Casimir bounds for Cu₄Ni₃ as an open chain of 7

Sites 1, 2, 6, 7 are Cu²⁺ (s = 1/2); sites 3, 4, 5 are Ni²⁺ (s = 1). H = Σ J Sᵢ·Sⱼ over 6 bonds (model values, cm⁻¹):
J = 40 on 2–3, 5–6
J = 20 on 1–2, 6–7
J = 4 on 3–4, 4–5
Bound E₀, the lowest of its 432 energies, by splitting H into solvable pieces.

Bounds are rounded outwards (lower ones down, upper ones up). Gaps, the slack and its shares come from the printed numbers.

If H is a sum of pieces, E₀ is at least the sum of their lowest eigenvalues. S(A) sums the spins on the sites A, so S(A)² = Σ s(s+1) + 2Σ Sᵢ·Sⱼ. Two such spins of sizes a and b, coupled to c (written a ⊗ b → c), have S(A)·S(B) = [c(c+1) − a(a+1) − b(b+1)]/2. Images are under (1 7)(2 6)(3 5).

Minimizing each bond, E₀ ≥ −2×20×(1/2)×(1/2 + 1) − 2×40×(1/2)×(1 + 1) − 2×4×1×(1 + 1) = −126. That would need S₄·S(3,5) = −2×2 = −4, below its minimum −3.

A star is a site with some of its neighbours. A linear program shares the couplings among stars:
  20 S₂·S(1,3) ≥ −20×(1/2)×(3/2 + 1) = −25; likewise S₆·S(5,7)
  4 S₃·S(2,4) ≥ −4×1×(3/2 + 1) = −10; likewise S₅·S(4,6)
  16 S₂·S₃ ≥ −16×(1/2)×(1 + 1) = −16; likewise S₅·S₆
Pairs in several pieces get their full J: 20 + 16 + 4 = 40 on 2–3 (and pairs equivalent by symmetry). So E₀ ≥ −2×25 − 2×10 − 2×16 = −102.

Any state's mean energy bounds E₀ from above. A collinear state with 2, 4, 6 down satisfies every bond and gives −2×20 − 2×5 − 2×4 = −58. In a coupled state Sᵢ acts as gᵢS(A) (projection theorem), with g = 1 at first. Joining A to B adds the energy K times the product S(A)·S(B), where K = Σ J gᵢgⱼ over the bonds between them:
  Align S(1,3) to 3/2: g = 1/3 for s = 1/2 and 2/3 for s = 1.
  Align S(5,7) to 3/2: g = 1/3 for s = 1/2 and 2/3 for s = 1.
  S(5,7) with S₆, 3/2 ⊗ 1/2 → 1: product (2 − 3.75 − 0.75)/2 = −1.25, K = 40×(2/3) + 20×(1/3) = 100/3, energy −125/3; g scales by (3.75 − 1.25)/2 = 5/4 and −1/4.
  S(1,3) with S₂, 3/2 ⊗ 1/2 → 1: product (2 − 3.75 − 0.75)/2 = −1.25, K = 20×(1/3) + 40×(2/3) = 100/3, energy −125/3; g scales by (3.75 − 1.25)/2 = 5/4 and −1/4.
  S(1,2,3) with S(5,6,7), 1 ⊗ 1 → 2: product (6 − 2 − 2)/2 = 1, K = 0, energy 0; g scales by 1/2 and 1/2.
  S(1,2,3,5,6,7) with S₄, 2 ⊗ 1 → 1: product (2 − 6 − 2)/2 = −3, K = 2×4×(5/12) = 10/3, energy −10.
So E₀ ≤ −2×125/3 − 10 = −280/3, with S = 1.

method | certified E₀ | relative gap to −96.344
6 bonds | ≥ −126.000 | 31%
+ 5 stars | ≥ −102.000 | 5.9%
+ mixtures of S(A)², S(B)², S(A)·S(B) (<0.1 s) | ≥ −102.000 | 5.9%
SDP, ⟨O†O⟩ ≥ 0 for O linear in the spins (12 moments, <0.1 s) | ≥ −143.980 | 49%
SDP, O quadratic (95 moments, <0.1 s) | ≥ −96.502 | 0.16%
collinear | ≤ −58.000 | 40%
coupled | ≤ −93.333 | 3.1%
diagonalization (blocks ≤ 30, <0.1 s) | −96.345 to −96.344 | 0

Uncertified ⟨Sᵢ·Sⱼ⟩, averaged over images, in the ground state (coupled state in brackets): −0.257 (−0.417) on 1–2, −0.947 (−0.833) on 2–3, −1.286 (−1.250) on 3–4. The last split's slack, −96.344 + 102 = 5.656, divides among its pieces by how far their means in that state (from unrounded correlations) exceed their minima:
piece | mean | minimum | share with images
4 S₃·S(2,4) | −8.93 | −10 | 38%
20 S₂·S(1,3) | −24.08 | −25 | 33%
16 S₂·S₃ | −15.16 | −16 | 30%
Rounding makes the shares total 101%.

Diagonalization finds S = 1 for the ground state. It puts other total spins, led by 0, above −94.717, so at least 1.627 cm⁻¹ higher.